Barta bounds for the 5dδ level of NeF¹⁸⁺ at R = 1.2

An electron in ℝ³ has H = −½Δ − 10/r_A − 9/r_B in atomic units, with A and B fixed 1.2 apart. With ξ = (r_A+r_B)/1.2 and η = (r_B−r_A)/1.2, 5dδ is ρ²e^(2iφ)f(ξ)g(η), in cylindrical ρ and φ, where f has 2 nodes and g has no node. We enclose its energy E without any integral.

Bounds are rounded outwards (lower ones down, upper ones up). Gaps come from the printed bounds.

For E = −(25/18)p², 2r_Ar_B(H−E) acts on fg as the sum of
X = −(ξ²−1)∂² − 6ξ∂ + p²(ξ²−1) − 22.8ξ and Y = −(1−η²)∂² + 6η∂ + p²(1−η²) − 1.2η.
X's third eigenvalue α and Y's lowest β grow with p and cancel at 5dδ, so α + β ≥ 0 at some p proves E ≥ −(25/18)p². Barta's inequality, applied between the nodes, keeps them within the ranges of Xf/f and Yg/g for trial functions with the right numbers of nodes. These ratios have poles unless Xf and Yg vanish at the nodes.

From below, take p = 1.99, t = (ξ−1)/(ξ+1) in [0,1), and f = (ξ+1)^(2.73) e^(−1.99ξ)h(t). Then Xf/f has the term (3.98×5.73 − 22.8)ξ ≥ 0.0054, and the rest is −19.0554 − 12.9129t − [t(1−t)²h″ + (3 − 4.5t − 6.46t²)h′]/h. Put h = (t−0.284)(t−0.518)exp(∫v dt) with v = ℓ + (t−0.284)(t−0.518)(0.01), where ℓ ≈ 0.1497 − 0.0019t has the least degree that makes Xf vanish at 0.284 and 0.518. That makes the rest
−3.1540 − 0.3194t + 0.2276t² + 0.1025t³ + 0.0140t⁴ − 0.0036t⁵ + 0.0004t⁶ − 0.0001t⁷,
whose turning and end values are −3.1540 at t = 0, −3.2433 at 0.51 and −3.1326 at 1. Adding the ξ term's 0.0054, α ≥ −3.238.
Put g = exp(∫v dη) with v = 0.24 + 0.6η. Then Yg/g = 3.9601 − 1.2η − 3.9601η² − (1−η²)(0.6576 + 0.288η + 0.36η²) + 6η(0.24 + 0.6η)
= 3.3025 − 0.048η − 0.0625η² + 0.288η³ + 0.36η⁴,
whose turning and end values are 3.3600 at η = −1, 3.2925 at −0.65, 3.3079 at −0.20, 3.2925 at 0.25 and 3.8400 at 1. So β ≥ 3.292, α + β ≥ 0.054, and E ≥ −(25/18)(1.99)² ≥ −5.501. Here and below, coefficients are shown rounded, but each step and value uses the exact ones.

From above, take p = 1.982, and f = (ξ+1)^(2.75) e^(−1.982ξ)h(t). Then Xf/f has the term (3.964×5.75 − 22.8)ξ ≤ −0.007, and the rest is −19.151 − 13.0625t − [t(1−t)²h″ + (3 − 4.428t − 6.5t²)h′]/h. Put h = (t−0.286)(t−0.52)exp(∫v dt) with v = ℓ + (t−0.286)(t−0.52)(0.01), where ℓ ≈ 0.1528 − 0.0036t has the least degree that makes Xf vanish at 0.286 and 0.52. That makes the rest
−3.3550 − 0.3593t + 0.2228t² + 0.0965t³ + 0.0153t⁴ − 0.0038t⁵ + 0.0004t⁶ − 0.0001t⁷,
whose turning and end values are −3.3550 at t = 0, −3.4682 at 0.57 and −3.3833 at 1. Adding the ξ term's −0.007, α ≤ −3.362.
Put g = exp(∫v dη) with v = 0.23 + 0.53η. Then Yg/g = 3.9283 − 1.2η − 3.9283η² − (1−η²)(0.5829 + 0.2438η + 0.2809η²) + 6η(0.23 + 0.53η)
= 3.3454 − 0.0638η − 0.4463η² + 0.2438η³ + 0.2809η⁴,
whose turning and end values are 3.0000 at η = −1, 3.3476 at −0.07, 3.2322 at 0.67 and 3.3600 at 1. So β ≤ 3.360, α + β ≤ −0.002, and E ≤ −(25/18)(1.982)² ≤ −5.456.

At p = 1.99, α's floor −3.238 becomes −5.16 with the node 0.284 at 0.274, −16.30 with the node 0.284 at 0.294, −25.57 with the node 0.518 at 0.508, −5.79 with the node 0.518 at 0.528 and −3.238 without the coefficient 0.01. At p = 1.99, β's floor 3.292 becomes 2.40 without the coefficient 0.24 and −0.24 without the coefficient 0.6. Without (ξ+1)^(2.73), Xf/f would fall like −10.86ξ and give no bound.

Tuning p, the nodes and the polynomials in the two exponents, of the listed degrees in t and η, gives these bounds on E. It starts from a fit to the finite-difference results below. The slack is how far the floors lie under α and β at the true p.
degrees | lower | upper | gap/(−E) | slack under α, β | time
2, 0 | −6.36 | −5.36 | 18% | 0.002, 5 | 0.2 s
2, 1 | −6.11 | −5.39 | 13% | 0.002, 3 | 0.2 s
3, 2 | −5.486 | −5.472 | 0.26% | 2×10⁻⁵, 0.02 | 0.1 s
3, 3 | −5.4833 | −5.4769 | 0.12% | 2×10⁻⁵, 0.01 | 0.1 s
4, 4 | −5.48195 | −5.48145 | 0.0091% | 2×10⁻⁶, 0.002 | 0.2 s
5, 6 | −5.481652 | −5.481633 | 0.00035% | <10⁻⁶, 5×10⁻⁵ | 0.2 s
6, 8 | −5.48164406 | −5.48164336 | 1.3×10⁻⁵% | <10⁻⁶, 2×10⁻⁶ | 0.3 s

Finite differences, uncertified, give E ≈ −5.48164 and α = −β ≈ −3.307, with f vanishing at t ≈ 0.285 and 0.519. At degree 2, the best Yg/g touches its floor at −0.70 (weight 0.21) and 0.30 (weight 0.79), the weights being the Lagrange multipliers of the search for the highest floor. As a distribution these have ⟨η⟩ = 0.09 and ⟨η²⟩ = 0.17, against the true 0.07 and 0.16.